Entropy of a five-state model with exclusions on the square lattice

Each site of the infinite square lattice is in one of the states a, b, c, d, e. Nearest neighbours may not form the pairs ae, bd, be, cc, dd or de, in either order. All allowed configurations have weight 1. Bound κ = lim Z^(1/N), where Z sums these weights on a rectangle of N sites with free boundaries. The entropy per site is ln κ.

Bounds are rounded outwards (lower ones down, upper ones up), and the gaps between them come from the printed numbers.

Let λₙ and μₙ be the growth factors of Z per row on an open strip and on a cylinder, with rows of n sites. Building Z column by column instead uses a matrix S that is symmetric, because the weights are mirror symmetric. Rayleigh's principle for S, with half of a strip as trial vector, gives κ^(n−m) ≥ λₙ/λₘ for odd m < n, and tr Sⁿ gives κⁿ ≤ μₙ for even n (Calkin–Wilf).

Each growth factor is the top eigenvalue of a transfer matrix T. Rows equivalent under spatial symmetry form one class. Entry (i, j) sums the weights of all rows of class j that can follow one of class i. Rows that are forbidden, or that nothing can follow, are left out.

Strip of 1, on a, b, c, d, e: T = [1 1 1 1 0; 1 1 1 0 0; 1 1 0 1 1; 1 0 1 0 0; 0 0 1 0 1] maps (42, 35, 36, 24, 16) to (137, 113, 117, 78, 52), so 113/35 ≤ λ₁ ≤ 137/42. Numerically, λ₁ ≈ 3.2490.
Strip of 2, on aa, ab, ac, ad, bb, bc, cd, ce, ee: T = [1 2 2 2 1 2 2 0 0; 1 2 2 1 1 2 1 0 0; 1 2 1 2 1 1 1 1 0; 1 1 2 1 0 1 1 0 0; 1 2 2 0 1 2 0 0 0; 1 2 1 1 1 1 1 1 0; 1 1 1 1 0 1 1 1 0; 0 0 1 0 0 1 1 1 1; 0 0 0 0 0 0 0 2 1] maps (15, 13, 12, 9, 11, 11, 8, 4, 1) to (132, 115, 105, 80, 98, 96, 72, 36, 9), so 96/11 ≤ λ₂ ≤ 9. Numerically, λ₂ ≈ 8.8290. Closing it changes nothing, so μ₂ = λ₂.
Cylinder of 3, on aaa, aab, aac, aad, abb, abc, acd, bbb, bbc, cee, eee: T = [1 3 3 3 3 6 6 1 3 0 0; 1 3 3 2 3 6 4 1 3 0 0; 1 3 2 3 3 4 4 1 2 0 0; 1 2 3 2 1 4 4 0 1 0 0; 1 3 3 1 3 6 2 1 3 0 0; 1 3 2 2 3 4 3 1 2 0 0; 1 2 2 2 1 3 3 0 1 0 0; 1 3 3 0 3 6 0 1 3 0 0; 1 3 2 1 3 4 2 1 2 0 0; 0 0 0 0 0 0 0 0 0 2 1; 0 0 0 0 0 0 0 0 0 3 1] has the characteristic factor x⁶ − 21x⁵ − 15x⁴ + 252x³ + 364x² + 16x − 64, so μ₃ ≈ 21.106.

Each eigenvalue lies between a Rayleigh quotient and the largest ratio (Tv)ᵢ/vᵢ of a positive vector (Collatz–Wielandt), and what follows uses those enclosures unrounded, or the exact values. The table takes the best m, and gives the least gap so far in ln κ over the entropy, Δ ≈ 1.03 per site. The times at n = 3 and 5 include finding μₙ.
n | m | κ ≥ | κ ≤ | gap/Δ | time
2 | 1 | 2.7174 | 2.9714 | 8.7% | <0.01 s
3 | 1 | 2.7546 | – | 7.4% | 0.01 s
4 | 3 | 2.7972 | 2.8106 | 0.46% | 0.02 s
5 | 3 | 2.7978 | – | 0.44% | 0.07 s
6 | 5 | 2.7985 | 2.8004 | 0.066% | 0.6 s
7 | 5 | 2.7986 | – | 0.062% | 0.7 s
8 | 7 | 2.79865 | 2.79898 | 0.011% | 16 s

Parity matters here: μ₃^(1/3) = 2.764 is below κ.

Altogether 1.02913 ≤ ln κ ≤ 1.02926. With activities exp(∓0.05) for state a, μ₈ gives κ ≤ 2.73952 and κ ≤ 2.86134. By convexity, with κ ≥ 2.79865, its share ρ of the sites obeys 0.427 ≤ ρ ≤ 0.444.